The first gap of a non-separable three-dimensional optical lattice, without searching the zone

An atom in the infinite continuum has H = −(∂x² + 2∂y² + ∂z²) + V, of period 2π in each coordinate, with

V = −2.5 C₁ − 1.5 C₂ − 2.5 C₃ − C₄
C₁ = cos x
C₂ = cos y
C₃ = cos z
C₄ = cos 2x cos y cos z

All quantities are dimensionless, and Eₙ(k) is the nth Bloch level. Bound Δ = min E₂(k) − max E₁(k).

Bounds are rounded outwards (lower ones down, upper ones up). Percentages and bounds on Δ come from the printed numbers.

First compare with separable potentials. For factors in [−1, 1], a product falls short of 1 by at most the sum of their shortfalls, and is at most the mean of their squares. Both bounds are exact at the origin:

−2 + cos 2x + cos y + cos z ≤ C₄ ≤ 1/2 + (1/6) cos 4x + (1/6) cos 2y + (1/6) cos 2z
V ≥ V₋ = −0.5 − 2.5 cos x − (1/6) cos 4x − 1.5 cos y − (1/6) cos 2y − 2.5 cos z − (1/6) cos 2z
V ≤ V₊ = 2 − 2.5 cos x − cos 2x − 2.5 cos y − 3.5 cos z

Their bands are sums of one-dimensional bands, whose edges are periodic or antiperiodic levels. Leaving out the constants:

axis | V₋: band 1 starts above | V₋: band 2 starts above | V₊: band 1 ends below
x | −1.455 | 0.479 | −1.888
y | −0.492 | 1.113 | −1.038
z | −1.514 | 0.524 | −2.242

So E₁ ≤ 2 − 1.888 − 1.038 − 2.242 = −3.168 and, exciting along y, E₂ ≥ −0.5 − 1.455 + 1.113 − 1.514 = −2.356. That proves Δ ≥ 0.812.

Next put walls at x, y, z = ±π. Every Bloch state is allowed by free (Neumann) walls, and every state within hard (Dirichlet) walls obeys any Bloch condition. So at all k, E₂ is at least the second free level N₂, and E₁ at most the first hard level D₁. The box's states separate by parity. Term by term, V ≥ v = −(2.5×1 + 1.5×1 + 2.5×1 + 1×1) = −7.5.

The factor cosⁿ(x/2) vanishes on the walls, and has ⟨−∂x²⟩ = n²/(8n − 4) and ⟨cos hx⟩ = n!²/[(n − h)!(n + h)!]. The product with n = 5, 2 and 4 has kinetic energy 25/36 + 2/3 + 4/7, and ⟨C₁⟩ = 5/6, ⟨C₂⟩ = 2/3, ⟨C₃⟩ = 4/5 and ⟨C₄⟩ = 16/63. So D₁ ≤ −3.404, which with the bound from V₋ gives Δ ≥ 1.048.

N₂ is the least of the second all-even free level and the other parities' lowest ones.

In large bases of sines and cosines, Ritz's method and a Schur complement, with V ≥ −7.5 on the omitted functions, give:

walls | first function | its energy | lowest level | second level
free | 1 | 0 | [−3.554, −3.553] | [−0.492, −0.491]
free | sin(z/2) | 1.5 | [−1.525, −1.524] | –
free | sin(y/2) | 1.25 | [−1.76420, −1.76419] | –
free | sin(x/2) | 1.5 | [−1.327, −1.326] | –
free | sin(y/2) sin(z/2) | 2.75 | [0.115, 0.116] | –
free | sin(x/2) sin(z/2) | 3 | [0.503, 0.504] | –
free | sin(x/2) sin(y/2) | 2.75 | [0.005, 0.006] | –
free | sin(x/2) sin(y/2) sin(z/2) | 4.25 | [1.978, 1.979] | –
hard | cos(x/2) cos(y/2) cos(z/2) | −2.25 | [−3.47553, −3.47552] | –

So N₂ ≥ −1.76420, from the sin(y/2) level, D₁ ≤ −3.47552, and Δ ≥ 1.71132. Conversely, E₂ ≤ −1.76419 at k = (0, 1/2, 0) and E₁ ≥ −3.47553 at (1/2, 1/2, 1/2), so Δ ≤ 1.71134. Reflected in the walls, a box's states are Bloch states, and here the walls lose nothing within the precision. Smaller bases, with at least one function for each level, fall short of that upper bound on Δ as follows.

kinetic energy up to | free functions | N₂ ≥ | D₁ ≤ | Δ ≥ | relative shortfall | time
1 | 10 | −6.80 | −2.24 | −4.56 | 366% | 54 ms
2.5 | 26 | −5.21 | −2.24 | −2.97 | 274% | 0.3 s
5 | 59 | −3.50 | −3.31 | −0.19 | 111% | 43 ms
10 | 138 | −1.773 | −3.456 | 1.683 | 1.7% | 47 ms
20 | 343 | −1.76431 | −3.47524 | 1.71093 | 0.024% | 69 ms
40 | 907 | −1.76420 | −3.47552 | 1.71132 | 0.0012% | 0.3 s

Moving one pair of walls to 0 and 2π gives N₂ ≥ −3.552 and D₁ ≤ −1.187 for x; N₂ ≥ −3.479 and D₁ ≤ −1.758 for y; N₂ ≥ −3.552 and D₁ ≤ −1.431 for z. Each of these fails to separate the bands.